From DQG towards DQG+T1+T2, one inequality at a time: phosphaethene (H₂CPH), (8e, 7o)

The model geometry is planar Cs, with these bond lengths in Å: C–P 1.67; C–H1 1.09; C–H2 1.09; P–H3 1.43. Angles: H1–C–P 119°, H2–C–P 125°, H3–P–C 97°. Dihedral: H1–C–P–H3 180°. H is the Coulomb Hamiltonian of 8 electrons in the 7 natural orbitals of a ¹A′ CASSCF/def2-SVP solution, with 8 inner orbitals (7 a′, 1 a″) kept full. This finite model is defined by its integrals in double precision, and its lower bounds say nothing about the continuum.

Orbitals (Cs labels; main atomic weights):
1 (a′): on P; P 3s 54%, P 3p 35%
2 (a′): σ(C–H2); C 2p 41%, H2 1s 40%
3 (a′): σ(P–H3); H3 1s 47%, P 3p 45%
4 (a″): π(C–P); P 3p 50%, C 2p 49%
5 (a″): π*(C–P); C 2p 50%, P 3p 50%
6 (a′): σ*(P–H3); H3 1s 44%, P 3p 43%
7 (a′): σ*(C–H2); H2 1s 51%, C 2p 25%

The determinant Φ with occupations |2222000⟩ lies at −380.1688 hartree. E is H's lowest singlet eigenvalue, in millihartree (mEh) from there, and −E will be called the correlation energy. Starting from the DQG lower bound, how much does each short violated inequality of type T1 or T2 buy?

Energy bounds are rounded outwards (lower ones down, upper ones up). The gaps and percentages that follow come from the printed numbers.

⟨H⟩ is linear in the one- and two-electron density matrices (the moments), so its minimum under conditions that every state obeys is a lower bound, here certified in interval arithmetic. The minimizing moments are called the optimum. With annihilators a, occupations n = a†a and their total N, ⟨B†B⟩ ≥ 0 for any linear combination B of monomials aa (D), a†a† (Q) or a†a (G). For aaa (T1) or a†aa (T2), the three-electron terms cancel in ⟨B†B + BB†⟩ ≥ 0. The moments are spin-invariant, and obey the sum rules ⟨X(N − 8)⟩ = ⟨XS_z⟩ = 0 for X = 1 or a†a.

Full CI (260 ¹A′ functions) gives a state Ψ with the leading weights |2222000⟩ 0.920, |2220200⟩ 0.054, |2202020⟩ 0.0094, |2022002⟩ 0.0059, |2121101⟩ 0.0024, |0222200⟩ 0.0018 and occupations 1.994, 1.981, 1.976, 1.886, 0.118, 0.026, 0.019. Ψ proves E ≤ −67.2549 and is numerically exact, so a lower bound's gap to that is its own slack. DQG gives E ≥ −72.67, a gap of 8.1% of the correlation energy, and DQG+T1+T2 gives E ≥ −67.3269 (0.11%, in 2.1 s). Each step below finds a few monomials that expose a violation in the last optimum, imposes the condition on all their combinations (a small block of its matrix), and minimizes again. Progress is given as a share of the way from DQG to DQG+T1+T2. Moments are uncertified, and those of the DQG optimum include the occupations 1.990, 1.979, 1.974, 1.882, 0.127, 0.028, 0.021.

Step 1. The optimum violates T1 on orbitals 2 [σ(C–H2)], 4 [π(C–P)], 5 [π*(C–P)] and 7 [σ*(C–H2)]. Take B₁ = a₇↓a₇↑a₄↑ and B₂ = a₇↑a₅↓a₂↑ (braces are anticommutators).
rounded mean of | Ψ | DQG
{B₁†, B₁} = n₄↑n₇↑n₇↓ + (1−n₄↑)(1−n₇↑)(1−n₇↓) = 1 − n₄↑ − n₇↑ − n₇↓ + n₄↑n₇↑ + n₄↑n₇↓ + n₇↑n₇↓ | 0.0624 | 0.0633
{B₂†, B₂} = n₂↑n₅↓n₇↑ + (1−n₂↑)(1−n₅↓)(1−n₇↑) | 0.0015 | −0.0004
{B₁†, B₂} = −[n₇↑ + (1−n₇↑)]a†₄↑a†₇↓a₅↓a₂↑ = −a†₄↑a†₇↓a₅↓a₂↑ | 0.0057 | 0.0095
The last column's −0.0004 for B₂ is already impossible, and the cross term makes it worse. For B = B₁ − 4B₂, ⟨B†B + BB†⟩ = 0.0633 − 16×0.0004 − 8×0.0095 = −0.0191, against 0.0408 in Ψ. Then E ≥ −72.60, up by 0.07, and 1.3% of the way.

Step 2. The optimum violates T2 on orbitals 5 [π*(C–P)], 6 [σ*(P–H3)] and 7 [σ*(C–H2)]. Take B₁ = a†₇↓a₆↑a₅↑ and B₂ = a†₇↓a₇↑a₅↑.
rounded mean of | Ψ | after step 1
{B₁†, B₁} = n₅↑n₆↑(1−n₇↓) + (1−n₅↑)(1−n₆↑)n₇↓ = n₇↓ + n₅↑n₆↑ − n₅↑n₇↓ − n₆↑n₇↓ | 0.0078 | 0.0066
{B₂†, B₂} = n₅↑n₇↑(1−n₇↓) + (1−n₅↑)(1−n₇↑)n₇↓ | 0.0009 | 0.0000
{B₁†, B₂} = [n₅↑(1−n₇↓) − (1−n₅↑)n₇↓]a†₆↑a₇↑ = (n₅↑ − n₇↓)a†₆↑a₇↑ | 0.0015 | 0.0025
In the last column B₂ has a mean square of about zero, which by Cauchy–Schwarz leaves no room for such a cross term. For B = B₁ − 2B₂, ⟨B†B + BB†⟩ = 0.0066 + 4×0.0000 − 4×0.0025 = −0.0034, against 0.0054 in Ψ. Then E ≥ −72.58, up by 0.02, and 1.7% of the way.

Step 3. The optimum violates T2 on orbitals 3 [σ(P–H3)], 4 [π(C–P)], 5 [π*(C–P)] and 6 [σ*(P–H3)]. Take B₁ = a†₆↓a₅↑a₃↓ and B₂ = a†₆↓a₆↑a₄↓.
rounded mean of | Ψ | after step 2
{B₁†, B₁} = n₃↓n₅↑(1−n₆↓) + (1−n₃↓)(1−n₅↑)n₆↓ = n₆↓ + n₃↓n₅↑ − n₃↓n₆↓ − n₅↑n₆↓ | 0.0676 | 0.0654
{B₂†, B₂} = n₄↓n₆↑(1−n₆↓) + (1−n₄↓)(1−n₆↑)n₆↓ | 0.0015 | 0.0007
{B₁†, B₂} = [(1−n₆↓) + n₆↓]a†₃↓a†₅↑a₆↑a₄↓ = a†₃↓a†₅↑a₆↑a₄↓ | 0.0044 | 0.0102
In the last column the cross term's size exceeds the Cauchy–Schwarz limit √(0.0654×0.0007) = 0.0068. For B = B₁ − 5B₂, ⟨B†B + BB†⟩ = 0.0654 + 25×0.0007 − 10×0.0102 = −0.0191, against 0.0611 in Ψ. Then E ≥ −72.56, up by 0.02, and 2.1% of the way.

Step 4. The optimum violates T2 on orbitals 1 [on P] and 4 [π(C–P)]. For B = a†₁↓a₄↑a₁↑, {B†, B} = n₁↑(1−n₁↓)n₄↑ + (1−n₁↑)n₁↓(1−n₄↑) = n₁↓ − n₁↑n₁↓ + n₁↑n₄↑ − n₁↓n₄↑ has the mean 0.0001 in Ψ, but −0.0007 in that optimum. Then E ≥ −72.43, up by 0.13, and 4.5% of the way.

Step 5. The optimum violates T2 on orbitals 2 [σ(C–H2)], 3 [σ(P–H3)], 4 [π(C–P)], 5 [π*(C–P)] and 7 [σ*(C–H2)]. Take B₁ = a†₄↓a₅↑a₂↑, B₂ = a†₂↓a₇↑a₃↑ and B₃ = a†₂↓a₇↑a₂↑, with {B₁†, B₂} = 0.
rounded mean of | Ψ | after step 4
{B₁†, B₁} = n₂↑(1−n₄↓)n₅↑ + (1−n₂↑)n₄↓(1−n₅↑) = n₄↓ − n₂↑n₄↓ + n₂↑n₅↑ − n₄↓n₅↑ | 0.0625 | 0.0611
{B₂†, B₂} = (1−n₂↓)n₃↑n₇↑ + n₂↓(1−n₃↑)(1−n₇↑) | 0.0176 | 0.0166
{B₃†, B₃} = n₂↑(1−n₂↓)n₇↑ + (1−n₂↑)n₂↓(1−n₇↑) | 0.0018 | 0.0010
{B₁†, B₃} = −[n₂↑ + (1−n₂↑)]a†₂↓a†₅↑a₇↑a₄↓ = −a†₂↓a†₅↑a₇↑a₄↓ | 0.0057 | 0.0090
{B₂†, B₃} = [(1−n₂↓)n₇↑ − n₂↓(1−n₇↑)]a†₃↑a₂↑ = −(n₂↓ − n₇↑)a†₃↑a₂↑ | −0.0040 | −0.0041
For B = B₁ − B₂ − 5B₃, the last column gives ⟨B†B + BB†⟩ = 0.0611 + 0.0166 + 25×0.0010 − 10×0.0090 − 10×0.0041 = −0.0283, against 0.0281 in Ψ. Then E ≥ −72.17, up by 0.26, and 9.4% of the way.

Step 6. The optimum violates T1 on orbitals 2 [σ(C–H2)], 4 [π(C–P)] and 7 [σ*(C–H2)]. Take B₁ = a₇↑a₄↓a₄↑ and B₂ = a₇↑a₂↓a₂↑.
rounded mean of | Ψ | after step 5
{B₁†, B₁} = n₄↑n₄↓n₇↑ + (1−n₄↑)(1−n₄↓)(1−n₇↑) = 1 − n₄↑ − n₄↓ − n₇↑ + n₄↑n₄↓ + n₄↑n₇↑ + n₄↓n₇↑ | 0.0622 | 0.0608
{B₂†, B₂} = n₂↑n₂↓n₇↑ + (1−n₂↑)(1−n₂↓)(1−n₇↑) | 0.0009 | −0.0002
{B₁†, B₂} = [n₇↑ + (1−n₇↑)]a†₄↑a†₄↓a₂↓a₂↑ = a†₄↑a†₄↓a₂↓a₂↑ | 0.0031 | 0.0065
The last column's −0.0002 for B₂ is already impossible, and the cross term makes it worse. For B = B₁ − 6B₂, ⟨B†B + BB†⟩ = 0.0608 − 36×0.0002 − 12×0.0065 = −0.0244, against 0.0574 in Ψ. Then E ≥ −72.06, up by 0.11, and 11% of the way.

Step 7. The optimum violates T2 on orbitals 3 [σ(P–H3)], 4 [π(C–P)], 5 [π*(C–P)] and 6 [σ*(P–H3)]. Take B₁ = a†₄↓a₃↓a₃↑ and B₂ = a†₅↓a₆↓a₃↑.
rounded mean of | Ψ | after step 6
{B₁†, B₁} = n₃↑n₃↓(1−n₄↓) + (1−n₃↑)(1−n₃↓)n₄↓ = n₄↓ + n₃↑n₃↓ − n₃↑n₄↓ − n₃↓n₄↓ | 0.0660 | 0.0655
{B₂†, B₂} = n₃↑(1−n₅↓)n₆↓ + (1−n₃↑)n₅↓(1−n₆↓) | 0.0021 | 0.0000
{B₁†, B₂} = [n₃↑ + (1−n₃↑)]a†₃↓a†₅↓a₆↓a₄↓ = a†₃↓a†₅↓a₆↓a₄↓ | 0.0038 | 0.0065
In the last column B₂ has a mean square of about zero, which by Cauchy–Schwarz leaves no room for such a cross term. For B = B₁ − 7B₂, ⟨B†B + BB†⟩ = 0.0655 + 49×0.0000 − 14×0.0065 = −0.0255, against 0.1157 in Ψ. Then E ≥ −72.05, up by 0.01, and 12% of the way.

Step 8. The optimum violates T1 on orbitals 1 [on P], 2 [σ(C–H2)], 3 [σ(P–H3)], 6 [σ*(P–H3)] and 7 [σ*(C–H2)]. Take B₁ = a₆↑a₃↑a₁↑ and B₂ = a₇↑a₃↑a₂↑.
rounded mean of | Ψ | after step 7
{B₁†, B₁} = n₁↑n₃↑n₆↑ + (1−n₁↑)(1−n₃↑)(1−n₆↑) = 1 − n₁↑ − n₃↑ − n₆↑ + n₁↑n₃↑ + n₁↑n₆↑ + n₃↑n₆↑ | 0.0013 | 0.0007
{B₂†, B₂} = n₂↑n₃↑n₇↑ + (1−n₂↑)(1−n₃↑)(1−n₇↑) | 0.0004 | 0.0001
{B₁†, B₂} = [n₃↑ + (1−n₃↑)]a†₁↑a†₆↑a₇↑a₂↑ = a†₁↑a†₆↑a₇↑a₂↑ | 0.0002 | 0.0009
In the last column the cross term's size exceeds the Cauchy–Schwarz limit √(0.0007×0.0001) = 0.0003. For B = B₁ − B₂, ⟨B†B + BB†⟩ = 0.0007 + 0.0001 − 2×0.0009 = −0.0010, against 0.0013 in Ψ. Then E ≥ −72.03, up by 0.02, and 12% of the way.

Some later steps, taken in the same way:
step | type | the block's lowest eigenvalue | E ≥ | of the way | gap over −E
10 | T2 | −0.00074 | −71.96 | 13% | 7.0%
15 | T2 | −0.00055 | −71.84 | 16% | 6.8%
20 | T1 | −0.00046 | −71.69 | 18% | 6.6%
30 | T1 | −0.00032 | −71.51 | 22% | 6.3%
40 | T1 | −0.00021 | −71.30 | 26% | 6.0%

At step 10, withdrawing the block of step 1, 2, 3, 4, 5, 6, 7 or 8 would cost under 0.01, under 0.01, 0.02, 0.11, 0.33, 0.08, under 0.01 or 0.02 mEh. After step 40, the whole matrices still have an eigenvalue of −0.0034 in T1 and −0.0048 in T2.